A correlation in the repulsive lattice gas on a three-dimensional net with coordination 5 and 6

The infinite net has sites A, B, C and D in each cell (x,y,z). The bonds are A–C, A–C(1,0,0), A–C(0,0,−1), A–D, A–D(1,0,0), A–D(0,0,−1), B–C(0,1,0), B–C(1,1,0), B–D, B–D(1,0,0), B–D(0,0,−1) and their translates, where a bare letter means cell 0. Each site holds n = 0 or 1 particles. The Boltzmann weight has a factor (3/5)^(nᵢnⱼ) for each bond and 5^nᵢ for each site. Bound ⟨nᵢnⱼ⟩ on sites B and C(1,1,0), averaged over the lattice's symmetries, in any periodic Gibbs state.

Bounds are rounded outwards (lower ones down, upper ones up), and the gaps between them come from the printed numbers.

Averaging over lattice symmetries keeps a state Gibbs. In a Gibbs state any finite set of free sites has Boltzmann probabilities given its boundary (the Dobrushin–Lanford–Ruelle equations), but the boundary's distribution is unknown. So any quantity's average lies between its least and greatest conditional mean, and terms that average to zero by symmetry may be added to it first. The tables give these conditional means, with one boundary state for each distinct row of means, and in each ⟨X⟩ is the wanted average.

Let site 0 = B be free, with the boundary 1 = C(0,1,0), 2 = C(1,1,0), 3 = D, 4 = D(1,0,0), 5 = D(0,0,−1). Take X = (n₀n₁ + n₀n₂)/2, Y = n₀ and V = (n₁ + n₂)/2. By symmetry ⟨Y⟩ = ⟨V⟩.
boundary | odds 0:1 | X | Y | V | X + (2/9)(Y − V) | X + (4/9)(Y − V)
00000 | 1:5 | 0 | 5/6 | 0 | 0.185 | 0.370
00001 | 1:3 | 0 | 3/4 | 0 | 0.167 | 0.333
00011 | 5:9 | 0 | 9/14 | 0 | 0.143 | 0.286
00111 | 25:27 | 0 | 27/52 | 0 | 3/26 | 0.231
01000 | 1:3 | 3/8 | 3/4 | 1/2 | 0.431 | 35/72
01001 | 5:9 | 9/28 | 9/14 | 1/2 | 0.353 | 0.385
01011 | 25:27 | 27/104 | 27/52 | 1/2 | 0.264 | 0.268
01111 | 125:81 | 81/412 | 81/206 | 1/2 | 0.173 | 0.149
11000 | 5:9 | 9/14 | 9/14 | 1 | 0.563 | 0.484
11001 | 25:27 | 27/52 | 27/52 | 1 | 0.412 | 0.306
11011 | 125:81 | 81/206 | 81/206 | 1 | 0.258 | 0.124
11111 | 625:243 | 243/868 | 243/868 | 1 | 0.120 | −0.040
X + (2/9)(Y − V) is least at 00111, so ⟨X⟩ ≥ 3/26. X + (4/9)(Y − V) is greatest at 01000, so ⟨X⟩ ≤ 35/72.

Using every such identity gives a linear program for the boundary states' probabilities. Each row below adds one set of free sites, which replaces any that it contains. Gaps are relative to |⟨nᵢnⱼ⟩|, which is 0.282 at the last row's midpoint.
region added | unknowns | ⟨nᵢnⱼ⟩ ≥ | ⟨nᵢnⱼ⟩ ≤ | gap | time
each single site | 60 | 0.168 | 0.350 | 65% | 0.04 s
B, C(0,1,0) | 176 | 0.240 | 0.313 | 26% | 0.05 s
C(0,0,−1), A | 408 | 0.252 | 0.306 | 19% | 0.1 s
A, C | 920 | 0.259 | 0.303 | 16% | 1 s
B, B(1,0,0), C(1,1,0) | 1,328 | 0.263 | 0.300 | 13% | 3 s
D(0,0,−1), A, B | 2,112 | 0.264 | 0.299 | 12% | 11 s
C(0,0,−1), D(0,0,−1), A, B | 2,128 | 0.264 | 0.299 | 12% | 7 s

In row 3, the range is [0.098, 0.577] from one region and its own symmetries alone, [0.222, 0.334] with identities between single sites and [0.250, 0.307] with those between pairs. The largest shifts, in total variation, that each neighbour alone can cause in a site's distribution sum to as much as 6×675/5356 ≈ 0.756, so Dobrushin's criterion proves the Gibbs state unique. With the weight (3/5)^(nᵢnⱼ) changed to w^(nᵢnⱼ), row 3 gives [0.017, 0.130] at w = 1/4, [0.079, 0.194] at w = 2/5, [0.417, 0.431] at w = 3/4 and [0.512, 0.517] at w = 5/6.